A two-electron ZnO quantum dot in a magnetic field

Two electrons move in a continuous plane with ħω₀ = 1 meV of parabolic confinement and a perpendicular field of 4 T. ZnO is modelled by one band with m* = 0.3, dielectric constant 8.5 and |g*| = 2, taking 1 hartree = 27211.4 meV and μ_B = 0.057884 meV/T as exact. Is the ground state a singlet or a triplet?

Bounds on ε, on energies and on the fields at which levels change order are rounded outwards (lower ones down, upper ones up). Percentages come from the printed bounds.

In meV, ½ħω_c = 0.057884 × 4/0.3 = 0.7717867, ħω = √(1² + 0.7717867²) = 1.263192, and the effective hartree is 27211.4 × 0.3/8.5² = 112.9885. So the relative motion is p² + r²/4 + λ/r with λ = √(112.9885/1.263192) = 9.457633. If λ/r raises its lowest level of angular momentum m by ε, the energy is 1.263192(2 + m + ε) − 0.7717867m, less 2 × 0.057884 × 4 = 0.463072 for the triplets of odd m. Only m ≥ 0 can win.

In the free state, Bazley gives ε ≥ min(λ/⟨r⟩, 2), and first order ε ≤ λ⟨r⟩/(2m + 1). The tangent 1/r ≥ 3/2a − r²/2a³ leaves an oscillator.
m | ⟨r⟩ | Bazley | a | tangent | first order
0 | √(π/2) | 2.000 | 2.7 | 5.2542 + 1(√0.0390 − 1), so 4.451 | 11.854
1 | (3/2)√(π/2) | 2.000 | 2.9 | 4.8919 + 2(√0.2244 − 1), so 3.839 | 5.927
2 | (15/8)√(π/2) | 2.000 | 3.1 | 4.57627 + 3(√0.36507 − 1), so 3.388 | 4.446
3 | (35/16)√(π/2) | 2.000 | 3.4 | 4.1725 + 4(√0.5187 − 1), so 3.053 | 3.705
4 | (315/128)√(π/2) | 2.000 | 3.6 | 3.9407 + 5(√0.5946 − 1), so 2.796 | 3.242

Now let f be that state times n powers of r. Rayleigh–Ritz gives upper bounds, and the inner projection λ/r ≥ λ|g⟩⟨g|r|g⟩⁻¹⟨g|, on the functions g = (free Hamiltonian − energy)f, gives lower ones.
m | at λ = 0 | simple bounds | n = 8
0 | 2.526 | [8.148, 17.501] | [9.07157, 9.07158]
1 | 2.555 | [7.404, 10.042] | [8.02656, 8.02657]
2 | 3.509 | [7.788, 9.126] | [8.22664, 8.22665]
3 | 3.538 | [7.394, 8.218] | [7.71545, 7.71546]
4 | 4.492 | [8.023, 8.588] | [8.26857, 8.26858]
The tangent at a = 3.8 puts m = 5 above 7.792 even with the Zeeman term, and rises by about 0.25 for each further m. So the ground state is the m = 3 triplet, with the m = 2 singlet 0.51118 to 0.51120 meV higher. Of the listed m, the simple bounds would leave m = 0, 1, 2, 3 and 4 open.

The first five m have these energies at other fields, where a higher m may lie lower.
B (T) | ħω | λ | m = 0 | m = 1 | m = 2 | m = 3 | m = 4
0 | √(1 + 0²) = 1.000 | 10.63 | [7.613, 7.614] | [7.752, 7.753] | [8.129, 8.130] | [8.674, 8.675] | [9.330, 9.331]
1 | √(1 + 0.19295²) = 1.0184 | 10.53 | [7.718, 7.719] | [7.551, 7.552] | [7.860, 7.861] | [8.108, 8.109] | [8.702, 8.703]
2 | √(1 + 0.3859²) = 1.072 | 10.27 | [8.019, 8.020] | [7.554, 7.555] | [7.811, 7.812] | [7.787, 7.788] | [8.345, 8.346]
6 | √(1 + 1.158²) = 1.530 | 8.594 | [10.481, 10.482] | [8.874, 8.875] | [9.061, 9.062] | [8.120, 8.121] | [8.731, 8.732]
8 | √(1 + 1.5436²) = 1.8392 | 7.838 | [12.052, 12.053] | [9.898, 9.899] | [10.100, 10.101] | [8.766, 8.767] | [9.475, 9.476]
12 | √(1 + 2.315²) = 2.522 | 6.693 | [15.340, 15.341] | [12.118, 12.119] | [12.411, 12.412] | [10.354, 10.355] | [11.324, 11.325]

These selected pairs of levels provably change order:
m | n | between (T) | width/upper end | time
0 and 1 | 2 | not resolved | – | –
0 and 1 | 3 | not resolved | – | –
0 and 1 | 4 | 0.400 and 0.465 | 14% | 0.30 s
0 and 1 | 6 | 0.45107 and 0.45109 | 0.0044% | 0.23 s
1 and 3 | 8 | 2.80282 and 2.80283 | 0.00036% | 0.25 s